TM gap above band 3 of a centred rectangular photonic crystal of round rods, with plane group cm

Light in the plane of an infinite crystal obeys −∇²E = (2πν)² εE, for the field perpendicular to the plane, where ν is 1 over the vacuum wavelength. The cell is spanned by perpendicular vectors of lengths 1 and 1.25, with the extra translation (1/2, 1/2). With centres in fractional coordinates, ε = 16 in discs of radius 0.12 centred at (1/4, 1/4) and (1/4, 3/4); ε = 16 in a disc of radius 0.08 centred at (0, 0.95); and ε = 2 elsewhere. Bound max ν₃(k) and min ν₄(k) over the Brillouin zone.

Bounds, including that on |k|, are rounded outwards (lower ones down, upper ones up). So are the percentages that bound gap/midgap, which come from the printed bounds on ν.

Wave vectors are listed in the reciprocal basis, so exp(2πi G·r) is periodic for integers G = (h, j) with h + j even, and |G|² = h² + 0.64j². The discs fill f = 4×π×0.12²/1.25 ≈ 0.14476 and 2×π×0.08²/1.25 ≈ 0.03217 of the cell. So ε has mean 4.477 and Fourier coefficients 14 × Σ f F S, where F = 2J₁(x)/x at x = 2π|G| × radius, and S is the mean of exp(−2πi G·r) over the centres. These are the first few, with each entry calculated from unrounded values:

G | G² | x | F | S | coefficient
(1, 1) | 1.64 | 0.97, 0.64 | 0.888, 0.949 | 0, 0.951 + 0.309i | 0.407 + 0.132i
(0, 2) | 2.56 | 1.21, 0.80 | 0.829, 0.921 | −1, 0.809 + 0.588i | −1.344 + 0.244i
(2, 0) | 4 | 1.51, 1.01 | 0.741, 0.879 | −1, 1 | −1.107
(2, 2) | 6.56 | 1.93, 1.29 | 0.601, 0.807 | 1, 0.809 + 0.588i | 1.512 + 0.214i
(1, 3) | 6.76 | 1.96, 1.31 | 0.591, 0.801 | 0, 0.588 + 0.809i | 0.212 + 0.292i
(3, 1) | 9.64 | 2.34, 1.56 | 0.455, 0.725 | 0, 0.951 + 0.309i | 0.311 + 0.101i
(0, 4) | 10.24 | 2.41, 1.61 | 0.429, 0.710 | 1, 0.309 + 0.951i | 0.968 + 0.304i

Write [g] for a function's matrix in the kept plane waves. Ritz's method, with [ε], gives upper bounds. By Cauchy–Schwarz, multiplication by a positive g is at least the operator that is [1/g]⁻¹ on those waves and 0 on the rest. Apply that to g = c − ε, with a constant c > 16. The omitted waves then decouple and see ε = c. So replacing [ε] by c − [1/g]⁻¹ gives lower bounds, so long as each omitted wave has |k + G|² ≥ cν².

Symmetry and time reversal leave 1/4 of the zone, a quadrilateral with corners Γ = (0, 0), (0, 1), (41/50, 0) and (9/50, 1). There |k| ≤ 0.820, so c = (least omitted |G| − 0.820)²/0.72², rounded down, serves up to ν = 0.72. Where a coarse search puts the edges:

waves | next G² | c | ν₃ at Γ | ν₄ at (0, 1) | time
17 | 9.64 | 10 | ≤ 0.555, no lower bound | ≤ 0.583, no lower bound | 5 ms
41 | 23.04 | 30.5 | [0.512, 0.537] | [0.542, 0.568] | 11 ms
131 | 66.56 | 103 | [0.5302, 0.5333] | [0.5608, 0.5634] | 69 ms
349 | 179.84 | 305 | [0.53237, 0.53291] | [0.56258, 0.56304] | 0.8 s

With 349 waves, the symmetry points and corners have:

k | vacuum ν² | ν₃ | ν₄
Γ | 0, 41/25 (×4) | [0.532, 0.533] | [0.669, 0.671]
(1/2, 1/2) | 0.41 (×2), 1.69 (×2) | [0.505, 0.507] | [0.645, 0.647]
(0, 1) | 16/25 (×2), 1 (×2) | [0.410, 0.411] | [0.562, 0.564]
(41/50, 0) | 0.67 (×3), 1.39 | [0.426, 0.428] | [0.579, 0.580]

The quadratic form is convex in k. So on a triangle, the top Ritz value in the centre's three lowest states is greatest at a corner, and bounds ν₃ from above. Five triangles give ν₃ ≤ 0.5758, as the two worst cells each keep the better bound that the same test gave on a larger cell, from which they were cut:

corners | its ν there | bound kept from a larger cell
Γ, (0, 1/2), (9/100, 1/2) | 0.5586, 0.4919, 0.4938 | –
Γ, (1/2, 1/2), (9/50, 1) | 0.5816, 0.5254, 0.4667 | 0.5758 on Γ, (41/50, 0), (9/50, 1)
Γ, (41/50, 0), (1/2, 1/2) | 0.5918, 0.4604, 0.5284 | 0.5758 on Γ, (41/50, 0), (9/50, 1)
(0, 1/2), (0, 1), (9/100, 1/2) | 0.4912, 0.4214, 0.4941 | –
(9/100, 1/2), (0, 1), (9/50, 1) | 0.5070, 0.4137, 0.4311 | –

For ν₄, take the lower-bound form, replace it by its tangent in k at the centre, and add a large penalty, of rank three, on its own three lowest states there. The least eigenvalue is then at most ν₄², and concave in k, so it's least at a corner. Five triangles give ν₄ ≥ 0.5277, as the worst cell keeps the better bound that the same test gave on a larger cell, from which it was cut:

corners | its ν there | bound kept from a larger cell
Γ, (0, 1), (9/100, 1/2) | 0.6305, 0.4887, 0.6197 | 0.5277 on Γ, (0, 1), (9/50, 1)
Γ, (1/2, 1/2), (9/100, 1/2) | 0.6349, 0.6089, 0.6136 | –
Γ, (41/50, 0), (1/2, 1/2) | 0.6036, 0.5277, 0.6168 | –
(9/100, 1/2), (0, 1), (9/50, 1) | 0.5961, 0.5489, 0.5662 | –
(9/100, 1/2), (1/2, 1/2), (9/50, 1) | 0.6012, 0.6210, 0.5489 | –

Now bisect the worst cell repeatedly, each half keeping its parent's bound if that is better.

triangles | max ν₃ ≤ | min ν₄ ≥ | gap/midgap ≥ | time
2 + 2 | 0.6085 | 0.4457 | not proved | 0.6 s
5 + 5 | 0.5758 | 0.5277 | not proved | 1.9 s
20 + 20 | 0.5359 | 0.5605 | 4.4% | 8.8 s
80 + 80 | 0.5330 | 0.5625 | 5.3% | 33 s

So 0.5330 < ν < 0.5625 has no TM mode. Conversely ν₃ ≥ 0.53237 at Γ and ν₄ ≤ 0.56304 at (0, 1), which encloses both edges and limits the ratio to 5.6%. Before rounding, the cutoff's uncertainty in those two levels makes up nearly all of the enclosures' combined width. Those two Ritz states hold 86% and 41% of their electric energy where ε = 16.

TE modes fill this gap: band 3 runs from below 0.526 at (41/50, 0) to above 0.716 at (1/2, 1/2).

With 143 waves and other sizes:

radius | max ν₃ | min ν₄
0.105, 0.065 | [0.582, 0.587] | [0.596, 0.599]
0.115, 0.075 | [0.545, 0.550] | [0.572, 0.576]
0.125, 0.085 | [0.514, 0.519] | [0.547, 0.551]
0.135, 0.095 | [0.489, 0.493] | [0.522, 0.526]